Weighted Anderson clusters for a spin-½ Heisenberg strip with two sites, three triangles and one square per cell

Each cell n ∈ ℤ has spins aₙ and bₙ of length ½ (ħ = 1), and

H = Σₙ [aₙ·bₙ + bₙ·aₙ₊₁ + aₙ·aₙ₊₁ + aₙ·bₙ₊₁ + bₙ·aₙ₊₂].

Bound the ground-state energy per cell, e, by sharing each coupling among its copies in a finite cluster, equally and then optimally.

Gaps come from the printed, rounded bounds.

If the translates of K add up to H, then e is at least K's lowest level. All bounds are verified and rounded outwards. On the consecutive sites a₁, b₁, a₂, b₂, a₃ (written a₁…a₃), equal shares give

K = (1/2) (a₁·b₁ + a₂·b₂ + b₁·a₂ + b₂·a₃ + a₁·a₂ + a₂·a₃) + a₁·b₂ + b₁·a₃.

The sectors of K begin at −(3 + 2√3)/4 ≈ −1.61603 for total spin ½ (5 multiplets), −0.5 for 3/2 (4) and 1.25 for 5/2 (1). So e ≥ −1.617.

The lowest multiplet has ⟨a₁·b₁⟩ = −0.25 and ⟨a₂·b₂⟩ = 0.00; ⟨b₁·a₂⟩ = 0.00 and ⟨b₂·a₃⟩ = −0.25. To first order, moving part of a positive coupling to a copy with a higher mean raises the level. Optimizing and rounding gives

K = 0.4 a₁·b₁ + 0.6 a₂·b₂ + 0.6 b₁·a₂ + 0.4 b₂·a₃ + 0.5 a₁·a₂ + 0.5 a₂·a₃ + a₁·b₂ + b₁·a₃.

The sectors of K begin at −1.5852 for total spin ½, −0.435 for 3/2 and 1.25 for 5/2. The lowest is a root of 80λ³ + 212λ² + 118λ − 27. So e ≥ −1.586.

Matrix-product states of bond dimension χ give e ≤ −0.960 (χ = 2), −1.089 (χ = 4), −1.142 (χ = 8), −1.153 (χ = 16) and −1.156 (χ = 32 to 48). For 11 of the 20 clusters tried, picked by their results, the table has the lower bound with equal shares, that level's total spin, and the bound with optimized shares. A gap is the distance to −1.156 as a fraction of |e| ≈ 1.156.

cluster | spins | states | equal shares | total spin | gap | optimized | gap | time
b₁…b₃ | 5 | 32 | −1.613 | ½ | 40% | −19/12 | 37% | 0.02 s
a₁…b₃ | 6 | 64 | −1.627 | 0 | 41% | −1.584 | 37% | 0.03 s
a₁…a₄ | 7 | 128 | −1.399 | ½ | 21% | −1.25 | 8.1% | 0.07 s
a₁…b₄ | 8 | 256 | −1.375 | 0 | 19% | −1.25 | 8.1% | 0.3 s
b₁…b₅ | 9 | 512 | −1.312 | ½ | 13% | −1.236 | 6.9% | 0.2 s
a₁…b₅ | 10 | 1024 | −1.307 | 0 | 13% | −1.234 | 6.7% | 0.7 s
a₁…a₆ | 11 | 2048 | −1.266 | ½ | 9.5% | −1.211 | 4.8% | 0.7 s
a₁…b₆ | 12 | 4096 | −1.276 | 0 | 10% | −1.209 | 4.6% | 5 s
a₁…a₇ | 13 | 8192 | −1.247 | ½ | 7.9% | −1.194 | 3.3% | 5 s
b₁…b₇ | 13 | 8192 | −1.256 | ½ | 8.7% | −1.196 | 3.5% | 8 s
b₁…a₈ | 14 | 16384 | −1.253 | 0 | 8.4% | −1.192 | 3.1% | 24 s

So −1.192 ≤ e ≤ −1.156. The lower bound comes from the row b₁…a₈, by a separate certificate that is not printed. Optimized, b₁…b₅ already beats the −1.247 of 13 spins with equal shares.

On b₁…a₈, the rounded shares below, listed from left to right, prove e ≥ −1.193. This cluster's −1.192 in the table above uses the shares before rounding. At the optimum, some state of the lowest level gives all copies of a term one mean. The means are uncertified.

term | copies' means at equal shares | new shares | common mean at the optimum | trial state
aₙ·bₙ | −0.41, −0.29, −0.31, −0.31, −0.31, −0.34 | 0, 0.21, 0.25, 0.29, 0.22, 0.03 | −0.343 | −0.347
bₙ·aₙ₊₁ | −0.39, −0.27, −0.31, −0.33, −0.27, −0.29, −0.43 | 0, 0.07, 0.23, 0.32, 0.23, 0.15, 0 | −0.344 | −0.347
aₙ·aₙ₊₁ | 0.22, 0.18, 0.19, 0.19, 0.22, 0.20 | 0.12, 0.16, 0.25, 0.21, 0.19, 0.07 | 0.215 | 0.217
aₙ·bₙ₊₁ | −0.41, −0.34, −0.33, −0.35, −0.44 | 0.17, 0.23, 0.22, 0.29, 0.09 | −0.362 | −0.339
bₙ·aₙ₊₂ | −0.49, −0.45, −0.36, −0.35, −0.47, −0.45 | 0.05, 0.08, 0.31, 0.26, 0.16, 0.14 | −0.359 | −0.341

Periodic rings have the uncertified energies per cell −1.2057 for 6 cells (below [−1.192, −1.156]), −1.1892 for 7 (inside) and −1.1821 for 8 (inside).

With coupling J on bₙ·aₙ₊₂, the cluster a₁…a₃ has these rounded best shares. The upper bounds use χ ≤ 16.

J | equal-share bound | shares of aₙ·bₙ | bₙ·aₙ₊₁ | aₙ·aₙ₊₁ | e ≥ | e ≤
0.25 | −1.264 | 0, 1 | 0.25, 0.75 | 0.5, 0.5 | −1.173 | −0.982
0.5 | −1.287 | 0.3, 0.7 | 0.45, 0.55 | 0.45, 0.55 | −1.259 | −1.025
1.5 | −1.965 | 0.4, 0.6 | 0.7, 0.3 | 0.6, 0.4 | −1.936 | −1.357
2 | −2.323 | 0.4, 0.6 | 0.7, 0.3 | 0.6, 0.4 | −2.297 | −1.624